A lower bound from overlapping impurity models for an 11-site piece of the triangular lattice in the Hubbard model

The sites, with one orbital each, lie on a triangular grid:

 1   2   3
   4   5   6
 7   8   9  10
      11

The 20 nearest-neighbour bonds are 1–2–3, 4–5–6, 7–8–9–10, 1–4, 2–4, 2–5, 3–5, 3–6, 4–7, 4–8, 5–8, 5–9, 6–9, 6–10, 8–11 and 9–11. The Hamiltonian is H = −t Σ hᵢⱼ + U Σ nᵢ↑nᵢ↓, where hᵢⱼ = Σσ (c†ᵢσ cⱼσ + h.c.) hops along a bond. Here t = 1 and U = 2, so energies are in units of t.

We bound E₀, the lowest energy of this finite lattice model with 10 electrons, by writing H as small impurity models plus free electrons.

Bounds are rounded outwards (lower ones down, upper ones up). Gaps and their percentages come from the printed numbers.

The one-electron levels are −4.138, −2.170, −1.769, −0.420, −0.311, 0.567, 1, 1.481, 1.582, 2 and 2.179, so 10 free electrons close a shell below a gap of 0.878. The best determinant found gives −12.990 and a Lanczos vector of spin 0 over 213,444 determinants gives E₀ ≤ −13.585. The difference, 0.595, serves as the correlation energy.

Let P be the spin-summed density matrix of free electrons at a temperature τ. For τ = 0.3, the best of seven tried for single sites, the chemical potential is 0.17 and the occupations, each rounded from its full value, are over 1.99 (×3), 1.75, 1.66, 0.42, 0.12, 0.02 (×2) and under 0.01 (×2). In P, site i is tied to just one other orbital, its bath fᵢ ∝ Σ Pᵢⱼcⱼ over j ≠ i. Since 2n↑n↓ = (n − 1)² + (n − 1), we take from H, for each site, the two-orbital piece (nᵢ − 1)² − vΣσ(c†ᵢσfᵢσ + h.c.) + a(nᵢ − 1) + b(Σσ f†ᵢσfᵢσ − 1), with fᵢ normalized. What remains has no interaction, and the lowest energies of all the parts add up to a lower bound, although the fᵢ overlap. A piece's lowest energy is taken over all electron numbers. Below, fᵢ is row i of 100P, rounded and without its smallest entries, for the first of the equivalent sites; v, a and b are tuned; and the slack is the piece's mean in the symmetry-averaged trial state less its bound.

sites | fᵢ ∝ | v | a | b | energy ≥ | slack
1, 10 | 58c₂ + 49c₄ + 22c₁₀ − 20c₃ − 16c₈ − 15c₇ − 14c₅ − 13c₆ + 5c₁₁ | 0.32 | 0.25 | 0.21 | −0.3124 | 0.076
2, 6 | 58c₁ + 42c₃ + 37c₄ + 34c₅ − 21c₇ − 13c₁₀ − 11c₈ − 10c₉ | 0.53 | 0.13 | −0.3 | −0.7042 | 0.062
3 | 51c₅ + 42c₂ + 42c₆ − 20c₁ − 20c₁₀ − 12c₈ − 11c₄ − 11c₉ − 10c₇ − 10c₁₁ | 0.33 | 0.15 | −0.11 | −0.3383 | 0.094
4, 9 | 53c₇ + 49c₁ + 37c₂ + 37c₈ + 24c₅ − 15c₁₁ − 11c₃ − 10c₆ − 6c₉ | 0.62 | 0.17 | −0.22 | −0.8632 | 0.063
5 | 51c₃ + 34c₂ + 34c₆ + 31c₈ + 24c₄ + 24c₉ − 14c₁ − 14c₁₀ | 0.38 | 0.14 | −0.36 | −0.4516 | 0.099
7, 11 | 53c₄ + 49c₈ − 22c₁₁ − 21c₂ − 15c₁ − 15c₉ − 10c₃ + 5c₁₀ | 0.25 | 0.17 | 0.12 | −0.2075 | 0.101
8 | 49c₇ + 49c₁₁ + 37c₄ + 37c₉ + 31c₅ − 16c₁ − 16c₁₀ − 12c₃ − 11c₂ − 11c₆ | 0.84 | 0.16 | −0.23 | −1.2770 | 0.052

The 11 pieces add up to at least −6.2415. H's one-body matrix less theirs has eigenvalues e = −2.595, −1.000, −0.530, 0.005, 0.008, 0.012 (twice), 0.410, 0.470, 1.070 and 1.329, and the remainder is Σ e(n − 1) over those orbitals, plus (U/2)(10 − 11) = −1. With 10 electrons Σ e(n − 1) is at least −7.415, so E₀ ≥ −1 − 7.415 − 6.2415 = −14.6565. The 11 pieces' slacks add up to 0.849, which is 79% of the 1.0715 between this and the upper bound. The pieces take so much hopping that the gap at the Fermi level shrinks from 0.878 to almost nothing in the remainder.

With P unrounded, τ sets how far the baths reach. A piece can also be a bond with its baths (orthogonalized to it and each other), any one-body terms and tuned shares of U. Each bound is found and verified in about 0.2 s for sites and 1.4 s for bonds, and gaps are shares of the correlation energy.

τ | neighbours' share of Σ Pᵢⱼ², i ≠ j | E₀ ≥ from 11 sites | gap | E₀ ≥ from 20 bonds | gap
0.1 | 80% | −14.788 | 202% | −14.151 | 95%
0.2 | 83% | −14.698 | 187% | −14.130 | 92%
0.3 | 87% | −14.629 | 175% | −14.119 | 90%
0.5 | 91% | −14.633 | 176% | −14.109 | 88%
0.7 | 94% | −14.662 | 181% | −14.136 | 93%
1 | 97% | −14.738 | 194% | −14.185 | 101%
2 | 99.6% | −14.848 | 212% | −14.294 | 119%

Without baths, the bounds and gaps are −17.565 (669%) for sites, −16.682 (521%) for bonds and −15.282 (285%) for triples. At best, −14.109 ≤ E₀ ≤ −13.585. At other U, the best of those temperatures give:

U | best determinant | E₀ ≤ | τ | E₀ ≥ from sites | gap | τ | E₀ ≥ from bonds | gap
0.5 | −16.4535 | −16.4908 | 0.1 | −16.5806 | 241% | 0.1 | −16.5311 | 108%
1 | −15.295 | −15.445 | 0.2 | −15.782 | 225% | 0.1 | −15.602 | 105%
4 | −9.052 | −10.736 | 0.7 | −12.926 | 130% | 1 | −12.025 | 77%
8 | −5.892 | −7.695 | 1 | −11.243 | 197% | 2 | −9.673 | 110%